Three qubits on a triangle with Heisenberg exchange, and one mode with transverse coupling

With Pauli matrices X, Y, Z and an untruncated oscillator a, in units of a's quantum,
H = 0.25(Z₁ + Z₂ + Z₃) − 0.5(X₁X₂ + Y₁Y₂ + Z₁Z₂ + X₁X₃ + Y₁Y₃ + Z₁Z₃ + X₂X₃ + Y₂Y₃ + Z₂Z₃) + a†a + 0.8X₂(a + a†).
Bound the ground energy E from below, by sums of squares and by constraints on the ground state's moments.

Bounds are rounded outwards (lower ones down, upper ones up). Gaps and percentages come from the printed numbers.

H is real and commutes with Z₁Z₂Z₃(−1)^(a†a) and the relabelling (3 → 1, 1 → 3). A Ritz state with up to 10 quanta gives E ≤ −2.55524564, which is S ≈ 0.305 below the uncoupled level at −2.250. Dropping the square A†A with A = 0.8X₂ + a leaves −0.64 + 0.25(Z₁ + Z₂ + Z₃) − 0.5(X₁X₂ + Y₁Y₂ + Z₁Z₂ + X₁X₃ + Y₁Y₃ + Z₁Z₃ + X₂X₃ + Y₂Y₃ + Z₂Z₃), so E ≥ −2.8900, a gap of 1.1 S.

Any other squares A†A may be dropped too, if what remains acts on the qubits alone. Letting A combine a, a† and qubit operators of the same symmetry gives −2.5841, closing 91% of that gap. Further terms in A, the best pair first, with the runners-up in brackets:
Z₁Z₂Z₃a and Z₁Z₂Z₃a†: −2.5618, 98% closed (in their place, the pair with Z₂a would reach about −2.5637 and that with Y₁Z₂Y₃a −2.5718).
X₁X₃a and X₁X₃a†: −2.5597, 99% closed (in their place, the pair with Y₁Z₂Y₃a would reach about −2.5597 and that with Z₂a −2.5607).
(X₁X₂a + X₂X₃a) and (X₁X₂a† + X₂X₃a†): −2.55579, 99.8% closed (in their place, the pair with (Y₁Y₂Z₃a + Z₁Y₂Y₃a) would reach about −2.55677 and that with Y₁Z₂Y₃a −2.55935).

Pruned and rounded, such a certificate is H = R + Σ Qᵢⱼvᵢ†vⱼ, with Q positive semidefinite and given by its lower triangle:
v = (X₂, iY₂, X₁Z₂ + Z₂X₃, i(Y₁Z₂ + Z₂Y₃), i(Z₁Y₂ + Y₂Z₃), a, a†),
Q = [0.771; −0.336, 0.209; 0.072, −0.077, 0.042; −0.105, 0.065, −0.024, 0.021; 0.072, −0.045, 0.016, −0.014, 0.011; 0.637, −0.124, −0.055, −0.039, 0.027, 0.918; 0.163, −0.124, 0.055, −0.039, 0.027, 0, 0.082].
Expanding reproduces H's terms with oscillators, here up to adjoints and relabelling:
X₂a: 0.637 + 0.163 = 0.8
a†a: 0.918 + 0.082 = 1
iY₂a: 0.124 − 0.124 = 0
X₁Z₂a: −0.055 + 0.055 = 0
iY₁Z₂a: 0.039 − 0.039 = 0
iZ₁Y₂a: −0.027 + 0.027 = 0
What remains is R = −1.21 + 0.292(Z₁ + Z₃) − 0.422Z₂ − 0.318(X₁X₂ + X₂X₃) − 0.29(Y₁Y₂ + Y₂Y₃) − 0.356(Z₁Z₂ + Z₂Z₃) − 0.584X₁X₃ − 0.542Y₁Y₃ − 0.522Z₁Z₃ − 0.032(X₁X₂Z₃ + Z₁X₂X₃), whose lowest eigenvalue gives E ≥ −2.609. This short version closes 84% of the first gap.

Allowing every A that is linear in the oscillator is the same as minimizing ⟨H⟩ over moments of degree 2 with all ⟨A†A⟩ ≥ 0, and gives −2.55524613. An eigenstate also has ⟨[H, O]⟩ = 0.
A ground state has ⟨O†[H, O]⟩ ≥ 0 as well, since O cannot lower its energy. One case limits the fourth moment:
O = a²: ⟨1.6X₂a†²a + 2a†²a²⟩ ≤ 0.

In the table O runs over the products whose commutator fits the degree, and ⟨Oᵢ†[H, Oⱼ]⟩ is a positive matrix. A row keeps the bound from a subset of its constraints if that came out higher.
constraints | moments | lower bound | gap/S | time
degree 2: squares | 67 | −2.55524613 | 1.6e-6 | 20 ms
and [H, O] | 67 | −2.55524565* | 3.3e-8 | 20 ms
and O†[H, O] | 67 | −2.55524565* | 3.3e-8 | 0.4 s
degree 4: squares alone | 161 | −2.55524613 | 1.6e-6 | 0.1 s
and O†[H, O] for O = a² | 161 | −2.55524567 | 9.8e-8 | 0.1 s
and [H, O] | 161 | −2.55524565* | 3.3e-8 | 0.1 s
and O†[H, O] | 161 | −2.55524565* | 3.3e-8 | 3 s
*Proved, but the solver was too inaccurate to tell whether these constraints give more.
Squares of degree 4 alone gain nothing, as their quartic terms cannot cancel. The solver's residuals are bounded with the ground state's ‖aᵏψ‖ ≤ 0.8ᵏ, which follows from taking those powers for O. Maximizing ⟨H⟩ under the last row's constraints gives E ≤ −2.5552427 with no trial state.

With ⟨H⟩ held below the Ritz bound, the sixth row encloses these moments of the equal mixture of ground states:
moment | first row's optimum (uncertified) | proved
⟨Z₁⟩ | −0.908 | [−0.9079, −0.9078]
⟨Z₂⟩ | −0.724 | [−0.7237, −0.7236]
⟨X₁X₂⟩ | 0.312 | [0.3124, 0.3125]
⟨Y₁Y₂⟩ | −0.052 | [−0.0518, −0.0517]
⟨Z₁Z₂⟩ | 0.680 | [0.6800, 0.6801]
⟨X₁X₃⟩ | 0.217 | [0.2166, 0.2167]
⟨Y₁Y₃⟩ | −0.054 | [−0.0545, −0.0544]
⟨Z₁Z₃⟩ | 0.838 | [0.8377, 0.8378]
⟨X₂a⟩ | −0.486 | [−0.4859, −0.4858]